How a Zeeman field on H polarizes the rest of germylene

Germylene, GeH₂, lies in the yz plane, with z pointing from Ge along the bisector of its two equal bonds. It has Ge–H = 1.60 Å and ∠HGeH = 91°. Ĥ is the Coulomb Hamiltonian of 6 electrons (28 more are frozen) in 6 orbitals: 8a₁² 4b₂² 9a₁² of Hartree–Fock (RHF) in cc-pVDZ, and the 3 virtual combinations closest to the STO-3G space. Its rounded integrals define a finite-basis problem, not the continuum one. Energies are in Eh, with totals counted from E(RHF) = −2076.444 Eh. The Fock levels are 8a₁ −0.673 (67% on Ge), 4b₂ −0.435 (62% on H), 9a₁ −0.337 (79% on Ge), 4b₁ 0.094 (100% on Ge), 5b₂ 0.347 (62% on Ge) and 10a₁ 0.446 (54% on Ge). Percentages are uncertified weights of orbitals on sets of like atoms and, below, of vectors in excitations i → a of the RHF determinant (only the largest are listed).

ψ is the lowest of 56 ¹A₁ states (in C₂v), with energy E₀. Let O_b be the valence spin S_z on atom b, in Löwdin-orthogonalized projections of the valence STO-3G functions. Adding −εO_a to Ĥ, where a is one of the H atoms, changes ⟨O_b⟩ by εR_b to first order. Bound R_b, first when b is one of the H atoms, 2 bonds away. Bounds are rounded outwards. Widths are taken from the printed bounds; other table entries, intermediate steps and diagnostics use unrounded values.

As an exception, the self-response's ratio to the uncoupled one comes from the printed numbers. Its range is rounded outwards.

R_b = 2⟨f|K⁻¹|g⟩, where K = Ĥ − E₀, and f and g are O_aψ and O_bψ, both triplets. An untimed diagonalization, then verified, supplies ψ and the gap in K ⪰ Δ for each symmetry in which f has a part:
symmetry | states | lowest state | Δ | f consists of | ‖f‖ | ‖g‖ | ⟨f, g⟩
³A₁ | 42 | 63% 4b₂ → 5b₂ | 0.368 | 48% 4b₂ → 5b₂ and 28% 8a₁ → 10a₁ | 0.2735 | 0.2735 | 0.0748
³B₂ | 48 | 77% 9a₁ → 5b₂ | 0.334 | 55% 4b₂ → 10a₁ and 24% 8a₁ → 5b₂ | 0.2701 | 0.2701 | −0.0729

For any x and y, with residuals r = f − Kx and s = g − Ky, J = ⟨f, y⟩ + ⟨x, s⟩ is off by ⟨r|K⁻¹|s⟩. As ‖2K⁻¹ − 1/Δ‖ ≤ 1/Δ, R_b lies in 2J + (⟨r, s⟩ ± ‖r‖‖s‖)/Δ, summed over symmetries (Barnsley–Robinson). With x = y = 0 this is (0.07481 ± 0.2735×0.2735)/0.368 + (−0.07294 ± 0.2701×0.2701)/0.334 ≈ [−0.44, 0.41]. Taking x = f/ω, with f's mean excitation energy ω = 0.414 and 0.428, and y likewise, gives 0.0205 + (0.006159 ± 0.07848×0.07848)/0.368 + (−0.003387 ± 0.05820×0.05820)/0.334 ≈ [0.000, 0.054]. Later rows make J stationary in larger spaces: the span of O_cψ over all atoms c, or excitations of the determinant. Widths are relative to the uncertified R_b = 0.0244.
x and y | dimension | ms | 2J | centre shift | ± | R_b | relative width | R_a
x = y = 0 | 0 | 1 | 0 | −0.015 | 0.422 | [−0.44, 0.41] | 3480% | [0.00, 0.85]
x ∝ f, y ∝ g | 2 | 2 | 0.0205 | 0.0066 | 0.0269 | [0.000, 0.054] | 221% | [0.702, 0.757]
span of all O_cψ | 2 | 2 | 0.0205 | 0.0066 | 0.0269 | [0.000, 0.054] | 221% | [0.702, 0.757]
singles | 6 | 2 | 0.02 | 0.003 | 0.125 | [−0.11, 0.15] | 1070% | [0.66, 0.92]
up to doubles | 27 | 2 | 0.019 | 0.004 | 0.117 | [−0.10, 0.15] | 1020% | [0.66, 0.91]
up to triples | 63 | 2 | 0.02423 | 0.00023 | 0.00326 | [0.0212, 0.0278] | 27% | [0.7348, 0.7414]
up to quadruples | 84 | 2 | 0.02422 | 0.00027 | 0.00257 | [0.0219, 0.0271] | 21% | [0.7350, 0.7403]

The 2 vectors made from the correlated ψ give an interval 4.6 times narrower than the 27 excitations of the determinant.

For all atoms, beside the uncertified sum over uncoupled RHF orbitals:
b | bonds from H | ⟨f, g⟩ | uncoupled | x ∝ f, y ∝ g | span of all O_cψ | up to quadruples | first of all the trial spaces to fix the sign
H | 0 | 0.1478 | 0.281 | [0.702, 0.757] | [0.702, 0.757] | [0.7350, 0.7403] | x ∝ f, y ∝ g
Ge | 1 | −0.1496 | −0.280 | [−0.791, −0.723] | [−0.791, −0.723] | [−0.7650, −0.7593] | x ∝ f, y ∝ g
H | 2 | 0.0019 | −0.001 | [0.000, 0.054] | [0.000, 0.054] | [0.0219, 0.0271] | up to triples

The signs provably alternate with the number of bonds. By the best bounds on R_a, the self-response is 2.61 to 2.64 times the uncoupled one.